Is the CCSD density matrix that of any state? FSiC⁻ with C–Si–F at 180°, (8e, 8o)

The model geometry is Cs, with these bond lengths in Å: Si–C 1.71; Si–F 1.69. Angle: F–Si–C 143°. From there the angle C–Si–F is set to 180°. H is the Coulomb Hamiltonian of 8 electrons in the 8 natural orbitals of a ¹A′ CASSCF/cc-pVDZ solution, with 11 inner orbitals (9 a′, 2 a″) kept full. This finite model is defined by its integrals in double precision, and its lower bounds say nothing about the continuum.

Orbitals (Cs labels; main atomic weights; outer means beyond the valence shells):
1 (a′): σ(Si–F); F 2p 73%, Si 3p 11%
2 (a′), 3 (a″): π(Si–C); C 2p 51%, Si 3p 47%
4 (a′): mixed; C 2p 40%, Si 3s 37%
5 (a′): σ*(Si–C, Si–F); C 2p 45%, Si 3s 34%
6 (a′), 7 (a″): π*(Si–C); Si 3p 50%, C 2p 49%
8 (a′): partly outer

The determinant Φ with occupations |22220000⟩ lies at −426.0591 hartree. E is H's lowest singlet eigenvalue, in millihartree (mEh) from there, and −E will be called the correlation energy. Which positivity conditions do the CCSD moments break, and does that take the CCSD energy below E?

Energy bounds are rounded outwards (lower ones down, upper ones up), and the Hartree–Fock, MP2, CCSD and CCSD(T) energies towards E. The bounds' gaps, and the percentages that follow, come from the printed numbers.

⟨H⟩ is linear in the one- and two-electron density matrices (the moments), so its minimum under conditions that every state obeys is a lower bound, here certified in interval arithmetic. The minimizing moments are called the optimum. With annihilators a, occupations n = a†a and their total N, ⟨B†B⟩ ≥ 0 for any linear combination B of monomials aa (D), a†a† (Q) or a†a (G). For aaa (T1) or a†aa (T2), the three-electron terms cancel in ⟨B†B + BB†⟩ ≥ 0. The moments are spin-invariant, and obey the sum rules ⟨X(N − 8)⟩ = ⟨XS_z⟩ = 0 for X = 1 or a†a.

Full CI (924 ¹A′ functions) gives a state Ψ with the leading weights |22220000⟩ 0.826, |21211100⟩ 0.028, |22111010⟩ 0.028, |20220200⟩ 0.021, |22020020⟩ 0.021, |21120110⟩ 0.020. Ψ proves E ≤ −155.661 and is numerically exact, so a lower bound's gap to that is its own slack. MP2, CCSD (iterated from the CISD amplitudes) and CCSD(T) are floating-point values for the same H, on the restricted Hartree–Fock solution that Φ relaxes to. Its HOMO–LUMO gap is 0.40 hartree. In mEh from Φ, it lies at −0.615, MP2 at −144.704, CCSD at −151.765 and CCSD(T) at −152.562.

The CCSD moments are symmetrized matrix elements between its left (Λ) and right states. They obey the sum rules and give its energy, but since the two states differ, squares need not be positive. Like the optima, they are uncertified. In this selection, n with no arrow counts both spins, and S is an orbital's spin.
rounded mean of | Ψ | CCSD | DQG+T1+T2 | DQG
n₁ | 1.986 | 1.987 | 1.986 | 1.984
n₂, n₃ | 1.882 | 1.890 | 1.877 | 1.862
n₄ | 1.870 | 1.877 | 1.866 | 1.854
n₅ | 0.131 | 0.123 | 0.135 | 0.158
n₆, n₇ | 0.119 | 0.112 | 0.124 | 0.134
n₈ | 0.011 | 0.010 | 0.011 | 0.012
a†₆↑a†₆↓a₂↓a₂↑ | −0.156 | −0.154 | −0.159 | −0.163
a†₅↑a†₅↓a₄↓a₄↑ | −0.148 | −0.146 | −0.149 | −0.149
a†₆↑a†₆↓a₄↓a₄↑ | −0.057 | −0.057 | −0.057 | −0.104
S₂·S₄ | −0.021 | −0.022 | −0.023 | −0.018
S₅·S₆ | −0.021 | −0.022 | −0.022 | −0.026

An eigenvalue is the least value of a condition's mean square over B with coefficients of norm 1. For the CCSD moments:
condition | eigenvalue | its operator B
D | −0.0011 | 0.70 a₆↓a₆↑ − 0.70 a₇↓a₇↑ + 0.11 a₂↓a₂↑ − 0.11 a₃↓a₃↑
Q | −0.0011 | 0.70 a†₂↑a†₂↓ − 0.70 a†₃↑a†₃↓ + 0.11 a†₆↑a†₆↓ − 0.11 a†₇↑a†₇↓
G | −0.00078 | 0.70 a†₂↑a₆↓ + 0.70 a†₃↑a₇↓ + …
T1 | −0.00027 | 0.72 a₅↓a₅↑a₁↑ − 0.48 a₈↓a₅↑a₁↑ + 0.38 a₈↑a₅↓a₁↑ − 0.26 a₈↓a₈↑a₁↑ + 0.10 a₄↓a₄↑a₁↑ + …
T2 | −0.0013 | 0.36 n₅↑a₄↑ − 0.28 a†₆↑a₅↑a₂↑ + 0.28 a†₇↑a₅↑a₃↑ + 0.27 n₅↓a₄↑ − 0.22 a†₆↓a₅↓a₂↑ + …

CCSD violates D, for example on orbitals 2 [π(Si–C)], 5 [σ*(Si–C, Si–F)] and 6 [π*(Si–C)]. Take B₁ = a₂↓a₂↑, B₂ = a₅↓a₅↑ and B₃ = a₆↓a₆↑.
rounded mean of | Ψ | CCSD
B₁†B₁ = n₂↑n₂↓ | 0.9142 | 0.9175
B₂†B₂ = n₅↑n₅↓ | 0.0332 | 0.0286
B₃†B₃ = n₆↑n₆↓ | 0.0324 | 0.0286
B₁†B₂ = a†₂↑a†₂↓a₅↓a₅↑ | −0.0539 | −0.0517
B₁†B₃ = a†₂↑a†₂↓a₆↓a₆↑ | −0.1563 | −0.1541
B₂†B₃ = a†₅↑a†₅↓a₆↓a₆↑ | 0.0176 | 0.0182
For B = B₁ − 2B₂ + 6B₃, the last column gives ⟨B†B⟩ = 0.9175 + 4×0.0286 + 36×0.0286 + 4×0.0517 − 12×0.1541 − 24×0.0182 = −0.0177, against 0.1310 in Ψ.

CCSD violates Q, for example on orbitals 2 [π(Si–C)], 4 [mixed] and 6 [π*(Si–C)]. Take B₁ = a†₆↑a†₆↓, B₂ = a†₄↑a†₄↓ and B₃ = a†₂↑a†₂↓.
rounded mean of | Ψ | CCSD
B₁†B₁ = (1−n₆↑)(1−n₆↓) = 1 − n₆↑ − n₆↓ + n₆↑n₆↓ | 0.9137 | 0.9168
B₂†B₂ = (1−n₄↑)(1−n₄↓) = 1 − n₄↑ − n₄↓ + n₄↑n₄↓ | 0.0335 | 0.0293
B₃†B₃ = (1−n₂↑)(1−n₂↓) = 1 − n₂↑ − n₂↓ + n₂↑n₂↓ | 0.0319 | 0.0279
B₁†B₂ = a₆↓a₆↑a†₄↑a†₄↓ = a†₄↑a†₄↓a₆↓a₆↑ | −0.0574 | −0.0568
B₁†B₃ = a₆↓a₆↑a†₂↑a†₂↓ = a†₂↑a†₂↓a₆↓a₆↑ | −0.1563 | −0.1541
B₂†B₃ = a₄↓a₄↑a†₂↑a†₂↓ = a†₂↑a†₂↓a₄↓a₄↑ | 0.0178 | 0.0184
For B = B₁ − 2B₂ + 6B₃, the last column gives ⟨B†B⟩ = 0.9168 + 4×0.0293 + 36×0.0279 + 4×0.0568 − 12×0.1541 − 24×0.0184 = −0.0252, against 0.1229 in Ψ.

CCSD violates G, for example on orbitals 2, 3 [π(Si–C)] and 6, 7 [π*(Si–C)]. Take B₁ = a†₆↑a₃↓ and B₂ = a†₂↑a₇↓.
rounded mean of | Ψ | CCSD
B₁†B₁ = n₃↓(1−n₆↑) = n₃↓ − n₃↓n₆↑ | 0.8948 | 0.8966
B₂†B₂ = (1−n₂↑)n₇↓ = n₇↓ − n₂↑n₇↓ | 0.0130 | 0.0076
B₁†B₂ = a†₃↓a₆↑a†₂↑a₇↓ = −a†₂↑a†₃↓a₇↓a₆↑ | −0.0891 | −0.0846
In the last column the cross term's size exceeds the Cauchy–Schwarz limit √(0.8966×0.0076) = 0.0825. For B = B₁ + 10B₂, ⟨B†B⟩ = 0.8966 + 100×0.0076 − 20×0.0846 = −0.0354, against 0.4128 in Ψ.

The lower bounds L are:
conditions | L | gap over −E | seconds
DQ | −849.811 | 446% | 0.3
DQG | −171.293 | 10% | 0.4
DQG+T1 | −163.466 | 5.0% | 1
DQG+T1+T2 | −157.554 | 1.2% | 7.1
Each comes with an identity ⟨H⟩ − L = a sum of squares, which holds for any moments that obey the sum rules. Split by condition, the certificates found give, in mEh:
certificate | moments | D | Q | G | T1 | T2 | rounding | ⟨H⟩ − L
DQ | Ψ | 332.178 | 361.971 | – | – | – | 0.001 | 694.150
DQ | CCSD | 334.632 | 363.414 | – | – | – | 0.000 | 698.046
DQG | Ψ | 1.433 | 2.056 | 12.141 | – | – | 0.002 | 15.632
DQG | CCSD | 1.420 | 1.708 | 16.400 | – | – | 0.000 | 19.528
DQG+T1 | Ψ | 0.769 | 0.656 | 3.430 | 2.949 | – | 0.001 | 7.805
DQG+T1 | CCSD | −0.032 | −0.029 | 8.933 | 2.829 | – | 0.000 | 11.701
DQG+T1+T2 | Ψ | 0.006 | 0.019 | 0.759 | 0.000 | 1.108 | 0.001 | 1.893
DQG+T1+T2 | CCSD | 0.002 | 0.030 | 4.108 | 0.000 | 1.649 | 0.000 | 5.789

CCSD is at least 3.896 mEh above E (about 2.5% of −E), although no state has its moments. CCSD(T) is at least 3.099 mEh above E (about 2.0% of −E). MP2 is at least 10.957 mEh above E (about 7.0% of −E).